Bounds on the magnetization curve of the spin-1 Heisenberg antiferromagnet on a modulated diamond lattice, J = (1, 1/4, 3/4, 2/3)

Spins 1 sit on an infinite diamond lattice with a periodic pattern of couplings. Its 3D cell has four sites (A, B, C, D), and C(1,0,0) is C shifted by (1,0,0) cells. Each cell's eight bonds form four symmetry classes:
class 1, J₁ = 1: A–B (making dimers)
class 2, J₂ = 1/4: A–C, A–C(1,0,0), A–C(0,1,0) (making sheets)
class 3, J₃ = 3/4: C–D(0,0,1) (making dimers)
class 4, J₄ = 2/3: B–D, B–D(0,1,0), B–D(−1,1,0) (making sheets)
H = Σ J Sᵢ·Sⱼ − h Σ Sᶻᵢ counts each bond once, with ħ = 1. Bound the ground-state energy per site e at every h ≥ 0, and the field h* at which all spins become polarized.

Decimal bounds and ranges are rounded outwards (lower ends down, upper ends up). Gaps come from the rounded bounds.

Let c₁, c₂, c₃, c₄ be the mean of ⟨S·S⟩ over each class, and m that of ⟨Sᶻ⟩, which by site letter is m = (1/4)m(A) + (1/4)m(B) + (1/4)m(C) + (1/4)m(D). Then e = (1/4)c₁ + (3/16)c₂ + (3/16)c₃ + (1/2)c₄ − hm. A piece with total spin T has Tᶻ ≤ T, so any rising line under its levels, plotted against T, is an operator inequality in Tᶻ. Averaged over the piece's symmetry copies, it holds for these means in any state. S₁, S₂, … are a piece's spins as listed, and a sum of spins shares its letter with its quantum number.

The bond A–B has levels −2, −1, 1 at T = 0, 1, 2, so c₁ ≥ max[−2, m(A) + m(B) − 2, 2m(A) + 2m(B) − 3].
The bond A–C likewise gives c₂ ≥ max[−2, m(A) + m(C) − 2, 2m(A) + 2m(C) − 3].
The bond C–D(0,0,1) likewise gives c₃ ≥ max[−2, m(C) + m(D) − 2, 2m(C) + 2m(D) − 3].
The bond B–D likewise gives c₄ ≥ max[−2, m(B) + m(D) − 2, 2m(B) + 2m(D) − 3].
(a) On the four-arm star {B, A, D, D(0,1,0), D(−1,1,0)}, K = S₂+S₃+S₄+S₅ and T = S₁+K give S₁·K = (1/2)T(T+1) − (1/2)K(K+1) − 1. Its lowest level for each T is −2, −3, −4, −5, −1, 4 at T = 0, 1, 2, 3, 4, 5, and Tᶻ averages to m(A) + m(B) + 3m(D). So
  c₁ + 3c₄ ≥ max[−5, 4m(A) + 4m(B) + 12m(D) − 17, 5m(A) + 5m(B) + 15m(D) − 21].
(b) The four-arm star {C, A, A(−1,0,0), A(0,−1,0), D(0,0,1)} has the levels of (a), and Tᶻ averages to 3m(A) + m(C) + m(D). So
  3c₂ + c₃ ≥ max[−5, 12m(A) + 4m(C) + 4m(D) − 17, 15m(A) + 5m(C) + 5m(D) − 21].
(c) On the two-arm star {B, A, D}, K = S₂+S₃ and T = S₁+K give S₁·K = (1/2)T(T+1) − (1/2)K(K+1) − 1. Its lowest level for each T is −2, −3, −1, 2 at T = 0, 1, 2, 3, and Tᶻ averages to m(A) + m(B) + m(D). So
  c₁ + c₄ ≥ max[−3, 2m(A) + 2m(B) + 2m(D) − 5, 3m(A) + 3m(B) + 3m(D) − 7].

Minimizing e under these, with c₁ ≤ 1, c₂ ≤ 1, c₃ ≤ 1, c₄ ≤ 1, |m(A)| ≤ 1, |m(B)| ≤ 1, |m(C)| ≤ 1 and |m(D)| ≤ 1, gives a broken line:
h | optimal c₁, c₂, c₃, c₄ | optimal m(A), m(B), m(C), m(D) | e ≥
0 to 1/3 | −2, −1, −2, −1 | 0, 0, −1, 1 | −25/16
1/3 to 1/2 | −1, −1, −2, −4/3 | 0, 1, 1/3, −1/3 | −71/48 − (1/4)h
1/2 to 3/2 | −1, −7/6, −3/2, −4/3 | 0, 1, 5/6, −1/3 | −17/12 − (3/8)h
3/2 to 2 | −1, −1, −4/3, −4/3 | 0, 1, 1, −1/3 | −65/48 − (5/12)h
2 to 7/3 | −5/4, −1, −1, −5/4 | 1/2, 1/4, 1/2, 1/2 | −21/16 − (7/16)h
7/3 to 3 | −1, −1/3, −1, −4/3 | 2/3, 1/3, 2/3, 1/3 | −7/6 − (1/2)h
3 to 13/4 | −1, 1/3, −1/3, −4/3 | 2/3, 1/3, 1, 1/3 | −11/12 − (7/12)h
13/4 to 15/4 | −1/2, 1, −1/2, −3/2 | 1, 1/4, 1, 1/4 | −25/32 − (5/8)h
15/4 to 23/4 | 0, 1, 0, −1 | 1, 1/2, 1, 1/2 | −5/16 − (3/4)h
above 23/4 | 1, 1, 1, 1 | 1, 1, 1, 1 | 9/8 − h
As e is concave in h, and its slope is at least −1, only the corners need proof, each by a positive combination of the inequalities. For example:
  h = 0: e = (1/12)c₁ + (1/8)c₃ + (1/6)(c₁ + 3c₄) + (1/16)(3c₂ + c₃) ≥ −1/6 − 1/4 − 5/6 − 5/16 = −25/16
  h = 7/3: e = (5/24)(c₁ − m(A) − m(B)) + (3/16)(c₂ − 2m(A) − 2m(C)) + (1/6)(c₃ − m(C) − m(D)) + (1/48)(c₃ − 2m(C) − 2m(D)) + (3/8)(c₄ − m(B) − m(D)) + (1/24)(c₁ + 3c₄) ≥ −5/12 − 9/16 − 1/3 − 1/16 − 3/4 − 5/24 = −7/3
  h = 23/4: e = (1/2)(−m(A)) + (11/16)(−m(C)) + (3/16)(c₁ − 2m(A) − 2m(B)) + (3/16)(c₂ − 2m(A) − 2m(C)) + (3/16)(c₃ − 2m(C) − 2m(D)) + (7/16)(c₄ − 2m(B) − 2m(D)) + (1/16)(c₁ + c₄ − 3m(A) − 3m(B) − 3m(D)) ≥ −1/2 − 11/16 − 9/16 − 9/16 − 9/16 − 21/16 − 7/16 = −37/8

Trial states give upper bounds. In the cone state the spins have azimuth 0° at A, 180° at B, 180° at C, 0° at D in every cell, and one polar angle θ. So e ≤ −(9/8) sin²θ + (9/8) cos²θ − h cos θ, which is least at cos θ = (2/9)h, up to 1.
State 1 has A and D down and the rest up: c₁ = −1, c₂ = −1, c₃ = −1, c₄ = −1 and m = 0, so e ≤ −9/8.
State 2 has all spins up: c₁ = 1, c₂ = 1, c₃ = 1, c₄ = 1 and m = 1, so e ≤ 9/8 − h.

The pieces are added one at a time below. Gaps are relative to 1.125, the size of the trial energy at h = 0. The last column is what the inequalities allow once e is at most the trial energy, before that is rounded.
h | e ≥ from bonds | with (a) | with (b) | with (c) | e ≤ | gap | m over its saturated value
0 | −2.250 | −1.750 | −1.563 | −1.563 | −1.125 (state 1) | 39% | ≤ 0.52
1 | −2.250 | −1.875 | −1.792 | −1.792 | −1.236 (cone) | 49% | ≤ 0.69
2 | −2.375 | −2.188 | −2.188 | −2.188 | −1.569 (cone) | 55% | ≤ 0.82
3 | −2.750 | −2.667 | −2.667 | −2.667 | −2.125 (cone) | 48% | 0.21 to 0.91
4 | −3.375 | −3.338 | −3.338 | −3.313 | −2.902 (cone) | 37% | 0.37 to 0.99
5 | −4.125 | −4.088 | −4.088 | −4.063 | −3.875 (state 2) | 17% | 0.60 to 1.00

Above h = 23/4 the lower bound equals the polarized state's energy, so h* ≤ 23/4. The cone is lower than that state up to h = 9/2. Small tilts εu, with u = −3, 8, 2, −7 on A, B, C, D, do better. As Σ(uᵢ − uⱼ)² is 121, 75, 81 and 675 by class, they change a cell's energy by ε²/2 times hΣSᵢuᵢ² − ΣJSᵢSⱼ(uᵢ − uⱼ)² = 126h − 1301/2, which is negative for h < 1301/252. So 5.162 ≤ h* ≤ 5.750.